Closed-walk bounds for the Γ-matrix Kitaev model on a modulated diamond lattice, K = (3, 1, 2)

Spins 3/2, each with five anticommuting Hermitian matrices Γ that square to 1, sit on an infinite diamond lattice with a periodic pattern of couplings. Its 3D cell has four sites (A1, A2, B1, B2), and B2(0,0,1) is B2 shifted by (0,0,1) cells. Each cell's eight bonds form three symmetry classes:
class 1, K₁ = 3: A1–A2 (making dimers)
class 2, K₂ = 1: B1–B2(0,0,1) (making dimers)
class 3, K₃ = 2: A1–B1, A1–B1(1,0,0), A1–B1(0,1,0), A2–B2, A2–B2(0,1,0), A2–B2(−1,1,0) (making sheets)
A site uses a different Γ for each of its bonds in H = Σ K ΓᵢΓⱼ. Bound the ground-state energy per site, e, without assuming a flux sector.

Bounds are rounded outwards (lower ones down, upper ones up), and any percentage after “over” down. Gaps come from the printed bounds.

Kitaev's mapping turns H into free Majorana fermions with conserved bond signs uᵢⱼ = −uⱼᵢ = ±1. For the best signs, e = −⟨|ε|⟩/2, averaged over the eigenvalues ε of Mᵢⱼ = iKuᵢⱼ. Row sums show |ε| ≤ 9. The moments μₙ = ⟨εⁿ⟩ count closed walks, and odd loops cancel against their reverses. Let w₁, w₂, w₃, w₄, w₅ be the mean product of iu around these loops, from −1 (π flux) to 1:
w₁: A1–A2–B2(0,1,0)–A2(0,1,0)–A1(0,1,0)–B1(0,1,0), three hexagons a cell
w₂: A2–B2–A2(1,−1,0)–B2(1,0,0)–A2(1,0,0)–B2(0,1,0), two hexagons a cell
w₃: A1–B1–B2(0,0,1)–A2(0,0,1)–B2(0,1,1)–B1(0,1,0), three hexagons a cell
w₄: A1–A2–B2–A2(1,−1,0)–B2(1,0,0)–A2(1,0,0)–A1(1,0,0)–B1(1,0,0), six octagons a cell
w₅: A1–B1–B2(0,0,1)–A2(0,0,1)–B2(0,1,1)–A2(1,0,1)–B2(1,0,1)–B1(1,0,0), six octagons a cell
With ΣK² = 21 at A1 and 13 at B1,
  μ₂ = 17
  μ₄ = 521
  μ₆ = 18569 + 1296w₁ + 384w₂ + 144w₃
  μ₈ = 712529 + 131328w₁ + 39936w₂ + 14592w₃ + 13824w₄ + 1536w₅
  μ₁₀ = 28638017 + 9231840w₁ + 2931840w₂ + 1071840w₃ + 1762560w₄ + 195840w₅ + 501120v
where −1 ≤ v ≤ 1 averages the 96 further loops a cell that 10 steps can trace.

Cauchy–Schwarz gives e ≥ −√μ₂/2 ≥ −2.0616. An even polynomial that touches t = |ε| from above at 3 and 7 uses more:
  53361 + 9223t² − 137t⁴ + t⁶ − 42000t = (t − 3)²(t − 7)²(121 + 20t + t²) ≥ 0.
Averaging gives 42000⟨|ε|⟩ ≤ 157344 + 1296w₁ + 384w₂ + 144w₃, which is at most 159168, at w₁ = 1, w₂ = 1 and w₃ = 1. So e ≥ −1658/875 > −1.8949.

For a trial sector, take u = 1 along each bond as listed, but −1 on B1–B2(0,0,1), repeated in every cell. Then w₁ = 1, w₂ = 1, w₃ = 1, w₄ = 1 and w₅ = 1, and this sector has μ₄ = 521 and μ₆ = 20393. Hölder's inequality gives e ≤ −√(μ₂³/μ₄)/2 ≤ −1.5354, and polynomials under |ε| of degree 8, 12 and 32 give −1.7122, −1.7587 and −1.8132. An uncertified band sum is −1.8220.

Any even polynomial above |ε| on [0, 9] bounds e from below once every loop is given its worst flux. A linear program picks one of each degree, and Sturm's theorem checks it. The last two columns describe the uncertified optimum, and like the gap they use the loop relations.
degree | loop types | e ≥ | with loop relations | relative gap to −1.8132 | touches at t | w₁, w₂, w₃, w₄
2 | 0 | −2.0616 | −2.0616 | 14% | 4.1 | –
4 | 0 | −1.9718 | −1.9718 | 8.7% | 3.7, 9.0 | –
6 | 3 | −1.8904 | −1.8904 | 4.3% | 2.8, 6.5 | 1, 1, 1
8 | 5 | −1.8826 | −1.8749 | 3.4% | 2.5, 6.1, 9.0 | 1, 1, 1, 1
10 | 19 | −1.8729 | −1.8503 | 2.0% | 2.0, 4.9, 7.3 | 1, 1, 1, 1
12 | 62 | −1.8729 | −1.8446 | 1.7% | 1.8, 4.6, 7.1, 9.0 | 1, 1, 1, 1
14 | 339 | −1.8729 | −1.8359 | 1.3% | 1.5, 4.1, 6.2, 7.6 | 1, 1, 1, 1
Two loops of type 1 merge into one of type 4, whose sign is their product. That relation requires 2w₁ − w₄ ≤ 1. Without the relations, the optimum at degree 8 has w₁ = 1 and w₄ = −1, which makes the left side 3.

The best lower bound is the table's entry for degree 14 with loop relations, from a separate polynomial that isn't printed. So −1.8359 ≤ e ≤ −1.8132. At degree 14 with the loop relations, w₁ ≤ −0.27 would force e ≥ −1.8129, so over 36% of those hexagons have zero flux; and w₂ ≤ −0.7 would force e ≥ −1.8128, so over 15% of those hexagons have zero flux; and w₃ ≤ −0.73 would force e ≥ −1.8128, so over 13% of those hexagons have zero flux. The 0.0227 between the bounds is too wide for this energy argument to fix the sign of w₁, w₂ or w₃. Only w₁, w₂ and w₃ were tested in this way.